A moment bootstrap for the t–J model on the hexagonal close-packed lattice at n = 5/8

Spin-½ electrons move on an infinite three-dimensional lattice with sites A and B in each cell, and the operators c are projected so that no site is doubly occupied. Each cell's bonds, with the far end's cell offset in brackets, are of two types:
  α: A–B, B–A(1,0,0), B–A(0,1,0), B–A(0,0,1), B–A(1,0,1), B–A(0,1,1)
  β: A–A(1,0,0), B–B(1,0,0), A–A(0,1,0), B–B(0,1,0), A–A(1,−1,0), B–B(1,−1,0)
Each site has twelve bonds.

  H = Σ_bonds [−t T_ij + J(S_i·S_j − (1/4) n_i n_j)],

with T_ij = Σ_σ (c†_iσ c_jσ + h.c.), n_i = n_i↑ + n_i↓ and S_i the spin at i. Here t = 1 and J = 0.2. There are n = 5/8 electrons per site, or 5/4 per cell, and e is the ground-state energy per site. Which families of operators raise the lower bound on e most?

Bounds on e are rounded outwards (lower ones down, upper ones up), and a tiny safety margin can shift even round values. Gaps and percentages come from the rounded bounds.

For any operators O_a, the matrix ⟨O_a† O_b⟩ is positive semidefinite. The expectation values (moments) of a ground state averaged over the symmetries of H obey this. So the least energy of all symmetric moments that do, and that have the given density, is a lower bound, which a sum of squares certifies. Sites are named by position, so B100 is site B of cell (1,0,0). The equation of motion
  [c↑(A111), H] = −[c↑(B010) + c↑(A011) + c↑(B011) + c↑(A021) + c↑(B100) + c↑(A101) + c↑(B101) + c↑(B110) + c↑(B111) + c↑(A121) + c↑(A201) + c↑(A211)] − 0.05 [n(B010) + n(A011) + n(B011) + n(A021) + n(B100) + n(A101) + n(B101) + n(B110) + n(B111) + n(A121) + n(A201) + n(A211)] c↑(A111) + 0.1([S(B010) + S(A011) + S(B011) + S(A021) + S(B100) + S(A101) + S(B101) + S(B110) + S(B111) + S(A121) + S(A201) + S(A211)]·σ c(A111))↑ + 0.5 n(A111) [c↑(B010) + c↑(A011) + c↑(B011) + c↑(A021) + c↑(B100) + c↑(A101) + c↑(B101) + c↑(B110) + c↑(B111) + c↑(A121) + c↑(A201) + c↑(A211)] − (S(A111)·σ [c(B010) + c(A011) + c(B011) + c(A021) + c(B100) + c(A101) + c(B101) + c(B110) + c(B111) + c(A121) + c(A201) + c(A211)])↑
suggests which O to try, with σ the Pauli matrices.

Positive density matrices on single bonds, kept throughout, give e ≥ −4.8001. At that optimum the amplitudes g = ⟨c†_i↑ c_j↑⟩ around a site have Σg² = 12 × 0.1875² ≈ 0.422, above Pauli's limit ⟨n↑⟩(1 − ⟨n↑⟩) = 0.313 × 0.687 ≈ 0.215. Operators are taken from windows: those of radius 0 and 1, counted in bonds, around the sites A000 B000 A010 B010 A100 B100 A110 B110 hold 8 and 44 sites. Taking as O every c_i and c†_i in the largest window gives −2.5667. That optimum has Σg² = 12 × 0.084² ≈ 0.085. The site is empty, spin up or spin down with probabilities 0.375, 0.3125 and 0.3125, and Cauchy–Schwarz limits Σg² to 0.375 × 0.3125 ≈ 0.117.

Upper bounds come from trial states. Uncorrelated sites, filled at random, have energy −15/128. A Fermi sea with one fixed spin direction on each site (a net spin of 0.31 per site) gives e ≤ −1.1336. Separate rods holding 13/24 of the bonds, in matrix-product states of bond dimension 120, give e ≤ −1.2201. A gap is the distance from a lower bound to −1.2201, relative to the energy −15/128 + 1.2201 ≈ 1.1029 gained over the uncorrelated sites.

Each round now tries every remaining family and keeps the best. One-site operators fill the window of radius 1, and the others that of radius 0, which has 18 bonds. Here a pair i, j is a bond; a triple i, j, k is any three connected sites; l is two bonds from i; ñ_i = n_i − 2/3. Adjoints and all spin components are included. The 5-site ρ is the density matrix of the sites B000 A001 B001 A011 A101. A ground state also has ⟨[H, O]⟩ = 0, which is tried for number-conserving O of low degree whose equation needs no new moments. Trials above a size limit were skipped. Each entry is the rise of the rounded lower bound, in percent of the distance 1.3466 from −2.5667 to the upper bound, and 0 stands for anything under 0.05.
family | new moments at first | round 1 | round 2 | round 3 | round 4
{n_i, S_i, c†_i c_j} | 263 | 20.8 | 0.4 | 0.5 | 0
c_i c_j | 54 | 0 | 0 | 0 | 0
ñ_i c_j | 182 | 8.1 | 1.1 | 1.3 | kept
S_i c_j | 248 | 36.4 | kept | kept | kept
S_i S_j | 59 | 8.6 | 0 | 0 | 0
ñ_i ñ_j c_k | 906 | 2.9 | not tried | not tried | not tried
c_i c_j c_k | 899 | 0 | 0 | 0 | 0
c_i c_l | 30 | 0 | 0 | 0 | 0
ñ_i c_l | 147 | 0 | 0 | 0.3 | 0.1
S_i c_l | 181 | 7.7 | 1.6 | kept | kept
5-site ρ | 85 | 19.8 | 0.3 | 0.2 | 0
⟨[H, O]⟩ = 0 | 0 | no equations | no equations | no equations | 0
Most of what {n_i, S_i, c†_i c_j} offered in round 1 is also supplied by S_i c_j. Most of what 5-site ρ offered in round 1 is also supplied by S_i c_j.

In the ladder each row adds to those above it. The last columns are some uncertified means at one optimum. Sums and limits use their unrounded values.
added | moments | largest matrix | seconds for this solve alone | lower bound | gap | T_ij on α | S_i·S_j on α | T_ij on β | S_i·S_j on β | n_i n_j on β | Σg² | its Cauchy–Schwarz limit
bonds only | 7 | 2 | <0.1 | −4.8001 | 325% | 0.750 | −0.188 | 0.750 | −0.188 | 0.250 | 0.422 | 0.117
c_i | 40 | 44 | <0.1 | −2.5667 | 122% | 0.337 | −0.342 | 0.335 | −0.343 | 0.457 | 0.085 | 0.117
S_i c_j | 288 | 80 | 0.3 | −2.0760 | 78% | 0.316 | −0.059 | 0.307 | −0.059 | 0.459 | 0.073 | 0.117
S_i c_l | 478 | 98 | 0.8 | −2.0548 | 76% | 0.318 | −0.060 | 0.299 | −0.052 | 0.462 | 0.071 | 0.117
ñ_i c_j | 785 | 134 | 2 | −2.0370 | 74% | 0.318 | −0.061 | 0.301 | −0.056 | 0.371 | 0.072 | 0.117
ñ_i c_l | 940 | 152 | 3 | −2.0352 | 74% | 0.318 | −0.061 | 0.300 | −0.056 | 0.373 | 0.072 | 0.117
A spin with twelve neighbours has Σ_j S_i·S_j ≥ −3.5. In the row 'c_i', a site holds a spin with probability 0.625, which allows −2.188, yet the sum is −4.111. The later rows respect this to 0.01.

From the bound −2.0352 after round 4, leaving out c_i costs 0.6429; S_i c_j costs 0.3584; S_i c_l costs 0.0247; ñ_i c_j costs 0.0162; ñ_i c_l costs 0.0018.

The gap 0.8151 of the best bound splits among the terms of H by the difference of their uncertified means:
term | coefficient per site | mean in the bound | in the best trial state | part of the gap
T_ij on α bonds | −3 | 0.3181 | 0.1378 | 0.541
S_i·S_j on α bonds | 0.6 | −0.0615 | −0.0283 | 0.020
T_ij on β bonds | −3 | 0.2996 | 0.2175 | 0.246
Three smaller terms, not listed, make up 0.008.

Result: −2.0352 ≤ e ≤ −1.2201, a gap of 74%. The best mean-field energy found, −1.1336, is too high by 0.0865 to 0.9016.